Weighted clusters for the spin-1/2 Heisenberg model in a field on a bond-depleted simple cubic lattice, J = (0.5, 0.5, 1), h = 0.8

Spins 1/2 sit on an infinite simple cubic lattice with 2/7 of its bonds removed. Its 3D cell has seven sites (A, B1 to B6), and B3(−1,−1,−1) is B3 shifted by (−1,−1,−1) cells. Each cell's 15 bonds form three symmetry classes:
class 1, J₁ = 0.5: B1–B2, B1–B3(−1,−1,−1), B2–B3(0,−1,−1), B4–B5, B4–B6(−1,0,0), B5–B6 (making chains)
class 2, J₂ = 0.5: A–B1, A–B2(0,0,1), A–B3, A–B4(0,−1,0), A–B5, A–B6(0,0,1) (making six-arm stars)
class 3, J₃ = 1: B1–B6(−1,−1,0), B2–B5, B3–B4 (making dimers)
H = Σ J Sᵢ·Sⱼ − h Σ Sᶻᵢ counts each bond once, with h = 0.8 and ħ = 1. Bound the ground-state energy per site, e.

Bounds are rounded outwards (lower ones down, upper ones up), and the levels in the term-by-term sum down. Unless stated otherwise, gaps and percentages come from the printed numbers.

Let c₁, c₂, c₃ be the means of ⟨S·S⟩ over each class and m(A), m(B) those of ⟨Sᶻ⟩ over each letter's sites. Then e = (3/7)c₁ + (3/7)c₂ + (3/7)c₃ − (4/35)m(A) − (24/35)m(B). Let each bond take the field (4/15)|J| from an A site and 0.32 |J| from a B site. One bond splits by its total Sᶻ, with levels −0.375, 0.125, −0.035, 0.285 in class 1; −0.125 ± √(0.25² + (1/75)²), −13/600, 163/600 in class 2; −0.75, 0.25, −0.07, 0.57 in class 3. Term by term, e ≥ −(6/7) × 0.375 − (6/7) × 0.3754 − (3/7) × 0.75 > −0.9647.

Any state bounds e from above. These repeat a unit along the given cell vectors, perhaps with commuting or disjoint gates on top, so that interval arithmetic can evaluate them on the infinite lattice.
optimized unit | repeated by | e ≤
14 unentangled spins | (1,1,0) (1,0,1) (0,1,1) | −0.3842
14 spins with 30 commuting gates exp(−iθSᶻSᶻ), one a bond, in local axes | (1,1,0) (1,0,1) (0,1,1) | −0.4650
two 14-site clusters | (2,1,1) (1,0,−1) (1,−1,0) | −0.4578
two 14-site clusters joined by seven 4-site gates | (1,2,1) (1,0,1) (1,0,−1) | −0.4692

For Anderson's cluster bound, spread one cell's total couplings, 3 for c₁, 3 for c₂, 3 for c₃, −0.8 for m(A) and −4.8 for m(B), over the matching terms in a cluster, to make an operator W. Averaged over its symmetry copies, ⟨W⟩ = 7e in the ground state, so e ≥ λ/7 for its lowest eigenvalue λ. The weights can be tuned, and other terms added with weights that cancel over equivalent places, since neither changes that average. These are six of 50 clusters tried with tuned weights, each the best trade-off of bound and simplicity in its size range, except IV, picked as a weaker contrast:
I, B1 with its four neighbours and one further site: B1, A, B2, B3(−1,−1,−1), B6(−1,−1,0), A(−1,−1,−1)
II, a class-3 bond with its six neighbours: B1, B6(−1,−1,0), A, A(−1,−1,−1), B4(0,−1,0), B3(−1,−1,−1), B2, B5(−1,−1,0)
III, a class-3 bond with its six neighbours and two further sites: B1, B6(−1,−1,0), A, A(−1,−1,−1), B4(0,−1,0), B3(−1,−1,−1), B2, B5(−1,−1,0), B5, B2(−1,−1,0)
IV, A with its six neighbours and three further sites: A, B1, B2(0,0,1), B3, B4(0,−1,0), B5, B6(0,0,1), B1(1,1,1), B2, B3(0,−1,0)
V, a class-3 bond with its six neighbours and four further sites: B1, B6(−1,−1,0), A, A(−1,−1,−1), B4(0,−1,0), B3(−1,−1,−1), B2, B5(−1,−1,0), B5, B2(−1,−1,0), B3(0,−1,0), B4(−1,−1,−1)
VI, a class-3 bond with its six neighbours and six further sites: B1, B6(−1,−1,0), A, A(−1,−1,−1), B4(0,−1,0), B3(−1,−1,−1), B2, B5(−1,−1,0), B5, B2(−1,−1,0), B2(0,0,1), B5(−1,−1,−1), B3(0,−1,0), B4(−1,−1,−1)

The table has certified lower bounds on e, with the number of free weights in brackets. The gap is from a row's best bound to the best trial state's energy, relative to that energy's magnitude, 0.4692.
cluster | sites | bonds by class | equal weights | tuned weights | added pair terms | added three-site terms | gap | seconds
I | 6 | 2+3+1 | −0.6765 | −0.5401 (7) | −0.5360 (17) | −0.5286 (29) | 13% | 0.3
II | 8 | 4+4+1 | −0.6537 | −0.5291 (4) | −0.5264 (10) | −0.5226 (14) | 11% | 0.9
III | 10 | 4+6+3 | −0.5633 | −0.5215 (7) | −0.5147 (19) | −0.5123 (35) | 9.2% | 3
IV | 10 | 3+6+3 | −0.6199 | −0.5893 (3) | −0.5623 (9) | −0.5539 (32) | 18% | 2
V | 12 | 4+6+5 | −0.5537 | −0.5138 (9) | −0.5098 (29) | −0.5070 (69) | 8.1% | 23
VI | 14 | 6+8+5 | −0.5471 | −0.5084 (12) | −0.5034 (42) | not run | 7.3% | 30
On VI, tuned weights close 50% of the gap from −0.5471 and added pair terms 6.4%. The 8 sites of II beat the 10 of IV by 0.0313.

Number the sites of VI from 1 to 14. Each row's terms share its weight evenly.
for | terms | equal weight | mean in a ground state of that W | tuned weight
c₁ | 1–6, 2–5 | 1 | −0.272 | 1.59
c₁ | 1–7, 2–8 | 1 | −0.349 | 1.37
c₁ | 11–13, 12–14 | 1 | −0.444 | 0.04
c₂ | 1–3, 2–4 | 0.75 | −0.322 | 1.75
c₂ | 3–5, 4–6 | 0.75 | −0.297 | 0.57
c₂ | 3–9, 4–10 | 0.75 | −0.328 | 0.37
c₂ | 3–11, 4–12 | 0.75 | −0.323 | 0.31
c₃ | 1–2 | 0.6 | −0.327 | 2.12
c₃ | 5–13, 6–14 | 1.2 | −0.476 | 0.54
c₃ | 7–9, 8–10 | 1.2 | −0.536 | 0.34
m(A) | 3, 4 | −0.8 | 0.027 | −0.8
m(B) | 1, 2 | −0.8 | 0.064 | −3.03
m(B) | 5, 6 | −0.8 | 0.109 | −0.77
m(B) | 7, 8 | −0.8 | 0.033 | −0.46
m(B) | 9, 10 | −0.8 | 0.092 | −0.24
m(B) | 11, 12 | −0.8 | 0.182 | −0.09
m(B) | 13, 14 | −0.8 | −0.007 | −0.21
Equal weights let m(B) be −0.007 on site 13 but 0.182 on the equivalent site 11. Tuning gives these two terms the weights −0.11 and −0.045, and both means become 0.093 in a mixture of the tuned W's lowest states. For total Sᶻ = −1, 0, 1, 2, 3, W's lowest levels are −3.3942, −3.5150, −3.5590, −3.5580, −3.5047, and no other sector goes below the least of them. With these rounded weights, interval Cholesky factorization proves W ≥ −3.5590, so e ≥ −0.5085. The table's −0.5084 comes from a separate certificate, with the weights tuned to seven decimals.

That optimum still tells apart operators that the lattice makes equivalent. Added terms equalize the sets (a), (b) and (c) in turn, each the best of up to four tried, using five of the 30 further free weights.
set | added terms | mean just before its turn | weight
(a) | SˣSˣ + SʸSʸ on 1–6, 2–5 | −0.219 | 0.2
(a) | SˣSˣ + SʸSʸ on 1–7, 2–8 | −0.221 | 0.34
(a) | SˣSˣ + SʸSʸ on 11–13, 12–14 | −0.246 | −0.54
(b) | SˣSˣ + SʸSʸ on 1–12, 2–11 | −0.136 | 0.26
(b) | SˣSˣ + SʸSʸ on 5–7, 6–8 | −0.186 | −0.26
(c) | Sᶻ₁Sᶻ₂ | −0.114 | −0.77
(c) | Sᶻ₆Sᶻ₁₄, Sᶻ₅Sᶻ₁₃ | −0.108 | 0.05
(c) | Sᶻ₇Sᶻ₉, Sᶻ₈Sᶻ₁₀ | −0.101 | 0.72
The 17 earlier weights are now 1.47, 1.19, 0.34, 1.81, 0.54, 0.35, 0.3, 2.53, 0.44, 0.03, −0.8, −2.96, −0.73, −0.46, −0.29, −0.13, −0.23. With this rounding, W ≥ −3.5371, so e ≥ −0.5053, a gain of 0.0032. With unrounded weights, the three steps bring 39%, 38% and 23% of the gain. The table's −0.5034 comes from a separate certificate, with all 42 free weights tuned to seven decimals.

The best lower bound is the table's entry for VI with added pair terms, whose certificate isn't printed. So −0.5034 ≤ e ≤ −0.4692, which is 0.0850 to 0.1192 below the unentangled state's −0.3842. Diagonalizing 14 sites with periods (1,1,0) (1,0,1) (0,1,1) gives an uncertified −0.4947.
uncertified mean | optimum of cluster VI | best trial state | difference × coefficient in e
c₁ | −0.2693 | −0.2314 | 0.0162
c₂ | −0.3042 | −0.2316 | 0.0311
c₃ | −0.4293 | −0.4304 | −0.0005
m(A) | 0.0925 | 0.1357 | −0.0049
m(B) | 0.0919 | 0.1034 | −0.0079
The last column adds up to 0.0340, which differs from cluster VI's gap of 0.0342 owing to rounding.

Retuning cluster V, without added terms, at other values of h gives these bounds, beside some of its uncertified means:
h | e ≥ | m(A) | m(B)
0.2 | −0.4821 | 0.005 | 0.01
0.4 | −0.4868 | 0.03 | 0.04
0.6 | −0.4975 | 0.06 | 0.07
1 | −0.5346 | 0.11 | 0.13
1.2 | −0.5643 | 0.15 | 0.17
1.6 | −0.6422 | 0.20 | 0.25
Used as a trial state at another h, the original ground state has energy e + (−(1/7)m(A) − (6/7)m(B))(h − 0.8), which can't be below that row's bound. Since e ≤ −0.4692, h = 1.6 gives (1/7)m(A) + (6/7)m(B) ≤ (−0.6422 + 0.4692)/(−0.8) ≤ 0.217 and h = 0.2 gives (1/7)m(A) + (6/7)m(B) ≥ (−0.4821 + 0.4692)/0.6 ≥ −0.022.